Casimir bounds for Ni₉ as a 9-site fragment of the face-centred cubic lattice

All 9 sites are Ni²⁺ (s = 1). H = Σ J Sᵢ·Sⱼ over 11 bonds (model values, cm⁻¹):
J = 10 on 2–5, 4–6, 8–9
J = 4 on 1–2, 2–4, 3–4, 5–6, 5–7, 6–7, 7–8, 7–9
Bound E₀, the lowest of its 19,683 energies, by splitting H into solvable pieces.

Bounds are rounded outwards (lower ones down, upper ones up). Gaps, the slack and its shares come from the printed numbers.

If H is a sum of pieces, E₀ is at least the sum of their lowest eigenvalues. S(A) sums the spins on the sites A, so S(A)² = Σ s(s+1) + 2Σ Sᵢ·Sⱼ. Two such spins of sizes a and b, coupled to c (written a ⊗ b → c), have S(A)·S(B) = [c(c+1) − a(a+1) − b(b+1)]/2. Images are under the 4 symmetries generated by (8 9) and (1 3)(2 4)(5 6).

Minimizing each bond, E₀ ≥ −8×4×1×(1 + 1) − 3×10×1×(1 + 1) = −124. That would need S₇·S(5,6,8,9) = −4×2 = −8, below its minimum −5.

A star is a site with some of its neighbours. A linear program shares the couplings among stars:
  2 S₂·S(1,4,5) ≥ −2×1×(3 + 1) = −8; likewise S₄·S(2,3,6)
  2 S₂·S(1,5) ≥ −2×1×(2 + 1) = −6; likewise S₄·S(3,6)
  2 S₅·S(2,6) ≥ −2×1×(2 + 1) = −6; likewise S₆·S(4,5)
  4 S₅·S(2,7) ≥ −4×1×(2 + 1) = −12; likewise S₆·S(4,7)
  4 S₈·S(7,9) ≥ −4×1×(2 + 1) = −12; likewise S₉·S(7,8)
  2 S₈·S₉ ≥ −2×1×(1 + 1) = −4
Pairs in several pieces get their full J: 2×2 = 4 on 1–2, 2–4, 5–6; 4 + 3×2 = 10 on 2–5; 2×4 + 2 = 10 on 8–9 (and pairs equivalent by symmetry). So E₀ ≥ −2×8 − 2×6 − 2×6 − 2×12 − 2×12 − 4 = −92. No weights do better: ⟨Sᵢ·Sⱼ⟩ = −1 on 1–2, 2–4, 3–4, 5–6, 5–7, 6–7, 7–8, 7–9; −2 on 2–5, 4–6, 8–9 obeys all such inequalities at this energy. But it makes S(7,8,9)² = 6 + 2×(−2×1 − 2) = −2, below its minimum 0.

Adding triangles:
  2 S₂·S(1,4,5) ≥ −2×1×(3 + 1) = −8; likewise S₄·S(2,3,6)
  2 S₂·S(1,5) ≥ −2×1×(2 + 1) = −6; likewise S₄·S(3,6)
  2 S₅·S(2,6) ≥ −2×1×(2 + 1) = −6; likewise S₆·S(4,5)
  4 S₅·S(2,7) ≥ −4×1×(2 + 1) = −12; likewise S₆·S(4,7)
  2 S(7,8,9)² ≥ 0
  6 S₈·S₉ ≥ −6×1×(1 + 1) = −12
Pairs in several pieces get their full J: 2×2 = 4 on 1–2, 2–4, 5–6; 4 + 3×2 = 10 on 2–5; 6 + 4 = 10 on 8–9 (and pairs equivalent by symmetry). Subtract the squares' s(s+1) terms, 6×2 = 12. So E₀ ≥ −2×8 − 2×6 − 2×6 − 2×12 − 12 − 12 = −88. Bicliques such as S(2,6)·S(4,5) gain nothing.

S(A)², S(B)² and S(A)·S(B) commute, so mixed pieces are solvable too, bonded or not:
  2 S₂·S(1,4,5) + (1/3) S(1,4,5)² is least at 1 ⊗ 3 → 2: 2×(−4) + (1/3)×12 = −4 [2 images]
  (8/3) S₅·S(2,6,7) + (4/9) S(2,6,7)² is least at 1 ⊗ 3 → 2: (8/3)×(−4) + (4/9)×12 = −16/3 [2 images]
  2 S₂·S(1,5) − (1/3) S(1,5)² is least at 1 ⊗ 2 → 1: 2×(−3) − (1/3)×6 = −8 [2 images]
  −(8/9) S₂·S(6,7) + (2/9) S(6,7)² is least at 1 ⊗ 2 → 3: −(8/9)×2 + (2/9)×6 = −4/9 [2 images]
  −(2/3) S₅·S(4,6) + (5/3) S(4,6)² is least at 1 ⊗ 0 → 1: −(2/3)×0 + (5/3)×0 = 0 [2 images]
  4 S₇·S(8,9) + 5 S(8,9)² is least at 1 ⊗ 0 → 1: 4×0 + 5×0 = 0
  −(2/3) S₁·S₄ ≥ −(2/3)×1×1 = −2/3; likewise S₂·S₃
Pairs in several pieces get their full J: 2×2 = 4 on 1–2, 2–4; 2/3 − 2/3 = 0 on 1–4, 1–5; 10/3 + 8/3 + 2×2 = 10 on 2–5; 8/9 + 2/3 − 2/3 − 8/9 = 0 on 2–6; 8/9 − 8/9 = 0 on 2–7; 2×8/3 − 2×2/3 = 4 on 5–6; 8/3 + 8/9 + 4/9 = 4 on 5–7 (and pairs equivalent by symmetry). Subtract the squares' s(s+1) terms, (188/9)×2 = 376/9. So E₀ ≥ −2×4 − 2×16/3 − 2×8 − 2×4/9 − 2×2/3 − 376/9 = −236/3.

Any state's mean energy bounds E₀ from above. A collinear state with 2, 3, 6, 8 down frustrates 5–7, 7–9 and gives −3×10 − 6×4 + 2×4 = −46. In a coupled state Sᵢ acts as gᵢS(A) (projection theorem), with g = 1 at first. Joining A to B adds the energy K times the product S(A)·S(B), where K = Σ J gᵢgⱼ over the bonds between them:
  Align S(1,5) to 2: g = 1/2.
  Align S(3,6) to 2: g = 1/2.
  S₈ with S₉, 1 ⊗ 1 → 0: product (0 − 2 − 2)/2 = −2, K = 10, energy −20.
  S(3,6) with S₄, 2 ⊗ 1 → 1: product (2 − 6 − 2)/2 = −3, K = 4×(1/2) + 10×(1/2) = 7, energy −21; g scales by (6 − 3)/2 = 3/2 and −1/2.
  S(3,4,6) with S₇, 1 ⊗ 1 → 1: product (2 − 2 − 2)/2 = −1, K = 4×(3/4) = 3, energy −3; g scales by 1/2 and 1/2.
  S₂ with S(3,4,6,7), 1 ⊗ 1 → 2: product (6 − 2 − 2)/2 = 1, K = 4×(−1/4) = −1, energy −1; g scales by 1/2 and 1/2.
  S(1,5) with S(2,3,4,6,7), 2 ⊗ 2 → 0: product (0 − 6 − 6)/2 = −6, K = 4×(1/2)×(1/2) + 10×(1/2)×(1/2) + 4×(3/16)×(1/2) + 4×(1/4)×(1/2) = 4.375, energy −26.25.
So E₀ ≤ −20 − 21 − 3 − 1 − 26.25 = −71.25, with S = 0.

method | certified E₀ | relative gap to −73.075
11 bonds | ≥ −124.000 | 70%
+ 29 stars | ≥ −92.000 | 26%
+ 2 triangles | ≥ −88.000 | 20%
+ 1 biclique | ≥ −88.000 | 20%
13 pieces as above | ≥ −78.667 | 7.7%
SDP, ⟨O†O⟩ ≥ 0 for O linear in the spins (17 moments, <0.1 s) | ≥ −96.146 | 32%
SDP, O quadratic (264 moments, 0.2 s) | ≥ −73.800 | 0.99%
collinear | ≤ −46.000 | 37%
coupled | ≤ −71.250 | 2.5%
diagonalization (blocks ≤ 750, 0.5 s) | −73.076 to −73.075 | 0

Uncertified ⟨Sᵢ·Sⱼ⟩, averaged over images, in the ground state (coupled state in brackets): −1.282 (−1.500) on 1–2, −0.744 (−0.250) on 2–4, −1.583 (−1.500) on 2–5, −0.602 (−0.563) on 5–6, −0.722 (−0.750) on 5–7, 0.000 (0.000) on 7–8, −2.000 (−2.000) on 8–9. The last split's slack, −73.075 + 78.667 = 5.592, divides among its pieces by how far their means in that state (from unrounded correlations) exceed their minima:
piece | mean | minimum | share with images
−(2/3) S₅·S(4,6) + (5/3) S(4,6)² | 1.4 | 0 | 50%
(8/3) S₅·S(2,6,7) + (4/9) S(2,6,7)² | −4.89 | −16/3 | 16%
2 S₂·S(1,5) − (1/3) S(1,5)² | −7.69 | −8 | 11%
2 S₂·S(1,4,5) + (1/3) S(1,4,5)² | −3.75 | −4 | 9%
−(2/3) S₁·S₄ | −0.45 | −2/3 | 8%
−(8/9) S₂·S(6,7) + (2/9) S(6,7)² | −0.27 | −4/9 | 6%
4 S₇·S(8,9) + 5 S(8,9)² | 0 | 0 | 0%

Diagonalization finds S = 0 for the ground state. It puts other total spins, led by 1, above −72.118, so at least 0.957 cm⁻¹ higher.